Relaxation rate of a facilitated spin chain with additive rates

In equilibrium the sites of an infinite chain independently hold 0 or 1, with probabilities 2/3 and 1/3. Site i is redrawn at a rate equal to the number of the sets {i − 1}, {i − 2, i + 2} and {i + 1, i + 2} that hold only 1's. Bound the generator's gap Δ.

All bounds are rounded outwards (lower ones down, upper ones up). The percentage width comes from the printed bounds.

Minus the generator is H = Σhᵢ, where hᵢ = g(1 − average over site i), and the rate g depends on the context, which is written with a dot for that site. A site with 11 on its right is always mobile, so that string can spread to free any site, and only constants are invariant.

On 2 free sites (in parentheses) between fixed ones, the slowest blocks of H are
00(00,01,10,11)11 (and 2 more with this spectrum): [[1,−1,0,0], [−2,3,0,−1], [0,0,2,−2], [0,−2,−4,6]]/3, characteristic polynomial x(9x³ − 36x² + 35x − 6), eigenvalues 0, 0.217, 1.18, 2.61
00(01,10,11)10: [[1,0,−1], [0,1,−1], [−2,−2,4]]/3, eigenvalues 0, 1/3, 5/3
00(10,11)00 (and 3 more with this spectrum): [[1,−1], [−2,2]]/3, eigenvalues 0, 1
01(00,01,10,11)00 (and 1 more with this spectrum): [[1,0,−1,0], [0,1,0,−1], [−2,0,3,−1], [0,−2,−2,4]]/3, characteristic polynomial x(x − 1)(3x² − 6x + 1), eigenvalues 0, (3 − √6)/3, 1, (3 + √6)/3
01(00,01,10,11)01 (and 1 more with this spectrum): [[2,−1,−1,0], [−2,3,0,−1], [−2,0,4,−2], [0,−2,−4,6]]/3, characteristic polynomial x(x − 1)(3x² − 12x + 10), eigenvalues 0, 1, (6 − √6)/3, (6 + √6)/3
11(00,01,10,11)10: [[2,0,−2,0], [0,3,0,−3], [−4,0,5,−1], [0,−6,−2,8]]/3, characteristic polynomial x(9x³ − 54x² + 83x − 18), eigenvalues 0, 0.258, 2.16, 3.58

On 3 free sites, the slowest blocks of H are
00(000,001,010,011,100,101,110,111)11: [[1,−1,0,0,0,0,0,0], [−2,3,0,−1,0,0,0,0], [0,0,2,−2,0,0,0,0], [0,−2,−4,7,0,0,0,−1], [0,0,0,0,3,−2,−1,0], [0,0,0,0,−4,6,0,−2], [0,0,0,0,−2,0,5,−3], [0,0,0,−2,0,−4,−6,12]]/3, characteristic polynomial x(243x⁷ − 3159x⁶ + 15444x⁵ − 36324x⁴ + 42921x³ − 23705x² + 4712x − 228), eigenvalues 0, 0.0702, 0.260, 1.18, 1.34, …
01(000,001,010,011,100,101,110,111)00: [[1,0,0,0,−1,0,0,0], [0,1,0,0,0,−1,0,0], [0,0,2,−1,0,0,−1,0], [0,0,−2,4,0,0,0,−2], [−2,0,0,0,3,0,−1,0], [0,−2,0,0,0,3,0,−1], [0,0,−2,0,−2,0,5,−1], [0,0,0,−4,0,−2,−2,8]]/3, characteristic polynomial x(x − 1)(243x⁶ − 1944x⁵ + 5562x⁴ − 7056x³ + 3849x² − 676x + 30), eigenvalues 0, 0.0669, 0.197, 1, 1.06, …

Upper bounds. A test function Σₓe^(ikx)uₓ gives Δ ≤ f/S, its Dirichlet form over its variance, per site. Below, [w] is 1 where the string w occurs and 0 elsewhere. For u = [000000] at k = 0, f sums probability × rate × |change|² over one direction of each move that contributes: 00000(1→0)11 32/6561 × 2/3 × 1; 1(1→0)00000 32/2187 × 2/3 × 1. S is the Fourier sum of the covariances at all distances, and both come from unrounded values. The best few distinct bounds from each length of string, with k the best multiple of π/2 or π/3 for each u:
u | mean | covariance at distance 0, 1, … | k | S | f | Δ ≤
[0] | 2/3 | 2/9 | 0 | 2/9 | 10/81 | 5/9
[00] | 4/9 | 20/81, 8/81 | 0 | 4/9 | 88/729 | 22/81
[01] | 2/9 | 14/81, −4/81 | π | 22/81 | 98/729 | 49/99
[000] | 8/27 | 152/729, 80/729, 32/729 | 0 | 376/729 | 40/729 | 5/47
[001] | 4/27 | 92/729, −16/729, −16/729 | π/2 | 124/729 | 16/243 | 12/31
[0000] | 16/81 | 1040/6561, 608/6561, 320/6561, 128/6561 | 0 | 3152/6561 | 64/2187 | 12/197
[00000] | 32/243 | 0.114, 0.0704, 0.0412, 0.0217, … | 0 | 7840/19683 | 128/6561 | 12/245
[000000] | 64/729 | 0.0801, 0.0508, 0.0313, 0.0183, … | 0 | 0.308 | 256/19683 | 0.0423
Optimizing u on 2, 3, 7, 9 sites (2, 4, 64, 256 parameters, 0.4 s) gives Δ ≤ 0.253, 0.0869, 0.0239, 0.0190 at k = 0.

Lower bounds. Let εₘ be the least nonzero level of m consecutive terms with the worst fixed boundary. Terms more than 2 apart commute, so their products are ≥ 0, and ‖h‖ ≤ 3. Squaring the block and adding its translates, as Knabe did, then gives Δ ≥ (mεₘ − 2² × 3)/(m − 2), which no length below makes positive. More flexibly, a semidefinite program makes Σᵢⱼhᵢhⱼ/(m − |i − j|) − γΣhᵢ/m + Y⊗1 − 1⊗Y ≥ 0 on the block, where Y acts on the excited states of m − 1 terms, within each class of strings that they connect. Over all translates Y cancels and only distant products are missing, so H² ≥ γH and Δ ≥ γ.
m | largest matrix | εₘ ≥ | that boundary | unknowns in Y | γ | seconds
3 | 8 | 0.0668 | 01…00 | 73 | fails (≈ −0.61) | 0.05
4 | 16 | 0.0362 | 00…11 | 394 | fails (≈ −0.21) | 0.1
5 | 32 | 0.0230 | 00…11 | 1774 | fails (≈ −0.0033) | 2
6 | 64 | 0.0165 | 00…11 | 7630 | 0.00243 | 83
7 | 128 | 0.0128 | 00…11 | – | not run | 0.2
8 | 256 | 0.0105 | 00…11 | – | not run | 0.7

What mattered at m = 6. Each version of that inequality is limited by a worst block state (uncertified), whose products at distance 0, 1, … add up to about the best γ, in units of its energy. With Y = 0 it has 30, 10, 51, 3, 5, 1% of its energy on successive terms, whereas Y forces equal shares.
version | % of its energy in the leading contexts | products by distance | γ
Y = 0 | 10·11: 33, 11·00: 12, 01·00: 10, 00·11: 9, the rest: 36 | 1.506, −0.197, −1.761, 0.027, 0.024, 0.0004 | none
no products beyond distance 2 | 00·11: 28, 11·00: 25, 01·00: 11, 11·10: 10, the rest: 26 | 1.134, −0.508, −0.814 | none
full | 00·11: 72, 11·00: 17, 11·10: 3, 01·00: 2, the rest: 6 | 1.0533, −0.5941, −0.5165, 0.0550, 0.0037, 0.0010 | 0.00243

So 0.00243 ≤ Δ ≤ 0.0190, a width of 87% of the upper bound.